Finite-size gap criteria for an anisotropic spin-½ ladder with an exact ground state

On an infinite chain with the rung singlet |s⟩ and the rung triplets |+⟩, |0⟩, |−⟩, Ω has amplitudes ⋯A(s₁)A(s₂)⋯, where
A(s) = [[2,0], [0,2]]
A(+) = [[0,2], [0,0]]
A(0) = [[3,0], [0,−3]]
A(−) = [[0,0], [−1,0]]
In H = Σhᵢ, each h projects 2 adjacent sites on the kernel of their density matrix in Ω. Bound the bulk gap Δ.

All bounds are rounded outwards (lower ones down, upper ones up). The percentage width comes from the printed bounds, as does the factor after “at least”, which is rounded down.

The entries of A(s₁)A(s₂) give the 2-site states that occur in Ω:
(1,1): 4|ss⟩ + 6|s0⟩ − 2|+−⟩ + 6|0s⟩ + 9|00⟩
(1,2): 4|s+⟩ + 4|+s⟩ − 6|+0⟩ + 6|0+⟩
(2,1): −2|s−⟩ + 3|0−⟩ − 2|−s⟩ − 3|−0⟩
(2,2): 4|ss⟩ − 6|s0⟩ − 6|0s⟩ + 9|00⟩ − 2|−+⟩
They span 4 of 16 dimensions. Products of length 1 span all 2×2 matrices and 2 sites have exactly 4 zero-energy states. So on any longer stretch those differ only by their end indices, and Ω is the infinite chain's only one. The range of h is the orthogonal complement, spanned by these orthogonal vectors (squared norms in brackets):
φ₁ = |++⟩ (1)
φ₂ = |−−⟩ (1)
φ₃ = |s0⟩ − |0s⟩ (2); φ₄ = |ss⟩ + 2|+−⟩ + 2|−+⟩ (9); φ₅ = 4|ss⟩ − |+−⟩ − 2|00⟩ − |−+⟩ (22); φ₆ = |s0⟩ + 6|+−⟩ + |0s⟩ − 6|−+⟩ (74)
φ₇ = |s+⟩ − |+s⟩ (2); φ₈ = |+0⟩ + |0+⟩ (2); φ₉ = 3|s+⟩ + 3|+s⟩ + 2|+0⟩ − 2|0+⟩ (26)
φ₁₀ = |s−⟩ − |−s⟩ (2); φ₁₁ = |0−⟩ + |−0⟩ (2); φ₁₂ = 3|s−⟩ + 2|0−⟩ + 3|−s⟩ − 2|−0⟩ (26)

H² is H plus anticommutators, and only those of overlapping terms can be negative. Projectors obey {h₁,h₂} ≥ −c(h₁ + h₂), where c² is the largest eigenvalue x < 1 of h₁h₂. Its distinct blocks with such an x above 0, with the inner products of the unnormalized vectors:
On the 20 states connected to |sss⟩ h₁ and h₂ have ranks 14 and 14; x = 0.230
On the 15 states connected to |ss+⟩ h₁ and h₂ have ranks 11 and 11; x = 0.227
φ₁|s⟩, φ₁|0⟩, φ₇|+⟩, φ₈|+⟩, φ₉|+⟩ against |s⟩φ₁, |0⟩φ₁, |+⟩φ₇, |+⟩φ₈, |+⟩φ₉: [[0,0,−1,0,3], [0,0,0,1,2], [1,0,−1,0,−3], [0,1,0,1,−2], [3,−2,3,2,5]]; (676x − 25)(x − 1)⁴ = 0; x = 25/676
So c ≤ 0.48: H² ≥ (1 − 2c)H gives Δ ≥ 0.04.

Finite-size criteria. Let εₘ be the least nonzero level of m consecutive terms. Here ε₂ ≥ 0.5205, so for weights wⱼ the translates of (Σwⱼhⱼ)² sum to at least ε₂(Σwⱼ)²H/2, by Cauchy–Schwarz. That sum counts the products of terms n apart with weight qₙ = Σwⱼwⱼ₊ₙ. Compared with q₁H², it lacks only products of commuting terms, which are ≥ 0, and h² = h bounds its excess.
Knabe's flat weights: w = (1, 1), q = (2, 1), so H² + H ≥ (2²/2)·0.5205H, and Δ ≥ 0.041.

The transfer map E(X) = ΣA(s)XA(s)ᵀ is [[13,4], [1,13]] on X₁₁,X₂₂ and −5 on X₁₂ (likewise transposed). From (x + 5)²(x − 11)(x − 15) = 0 its top eigenvalue is λ = 15, with left eigenvector L = diag(1, 2) and right R = diag(2, 1). The next in modulus is 11, so the correlation length is 3.22.

Upper bound. Superpose, with phases zˣ = e^(ikx), the states in which site x has B in place of A, where B(s) = 2e₁₁, B(+) = 0, B(0) = 3e₁₁, B(−) = −e₂₁ in matrix units eᵢⱼ. A term of H feels only the copies with B under it, and each φ with N ≠ 0 contributes:
φ | N = ⟨φ|BA + zAB⟩ | tr(N†LNR)/‖φ‖²
φ₄ | 4e₁₁ − 4e₂₂ | 64/9
φ₅ | −2e₁₁ + 2e₂₂ | 8/11
φ₆ | 12e₁₁ + 12e₂₂ | 288/37
φ₇ | 4e₁₂ | 8
φ₈ | 6e₁₂ | 18
φ₁₀ | 2e₂₁ | 8
φ₁₁ | −3e₂₁ | 18
The sum 67.622, over λ²tr(LR) = 900, is the energy per site: 0.07514 at k = 0. Less their component 1/2 along Ω, copies 0,1,2,3 sites apart overlap by 1/4, 11/60, 121/900, 0.0986, and the Fourier sum of all overlaps is the squared norm per site, 13/8. So Δ ≤ 0.0463. The single mode Σₓe^(ikx)(Oₓ − ⟨O⟩)Ω with O = |0⟩⟨s| and k = 0 gives 0.131. Optimizing B on 1, 2, 3, 4 sites (12, 48, 192, 768 parameters, 3 s) gives Δ ≤ 0.04624, 0.04624, 0.04624, 0.04624 at k = 0.

The lower bounds from each length follow. A semidefinite program also finds a γ for which H² − γH splits into positive m-term pieces and positive distant products, so Δ ≥ γ.
m | largest matrix | εₘ ≥ | Knabe | unknowns in the program | γ | seconds
2 | 20 | 0.5205 | 0.041 | 24 | 0.0437 | 0.06
3 | 70 | 0.3243 | none | 425 | 0.04542 | 0.3
4 | 252 | 0.2278 | none | – | not run | 0.1
5 | 924 | 0.1737 | none | – | not run | 2

So 0.04542 ≤ Δ ≤ 0.04624, a width of 1.8% of the upper bound. The level ε₅ exceeds Δ by a factor of at least 3.7.

Multiplying A(s) by t and rebuilding h gives these brackets, from γ on 3 terms and B on 3 sites:
t | correlation length | Δ
1/3 | 3.44 | 0.0265 to 0.0404
1/2 | 2.47 | 0.0414 to 0.0738
1 | 3.22 | 0.0454 to 0.0463
2 | 6.24 | 0.0126 to 0.0128
3 | 11.2 | 0.00355 to 0.00395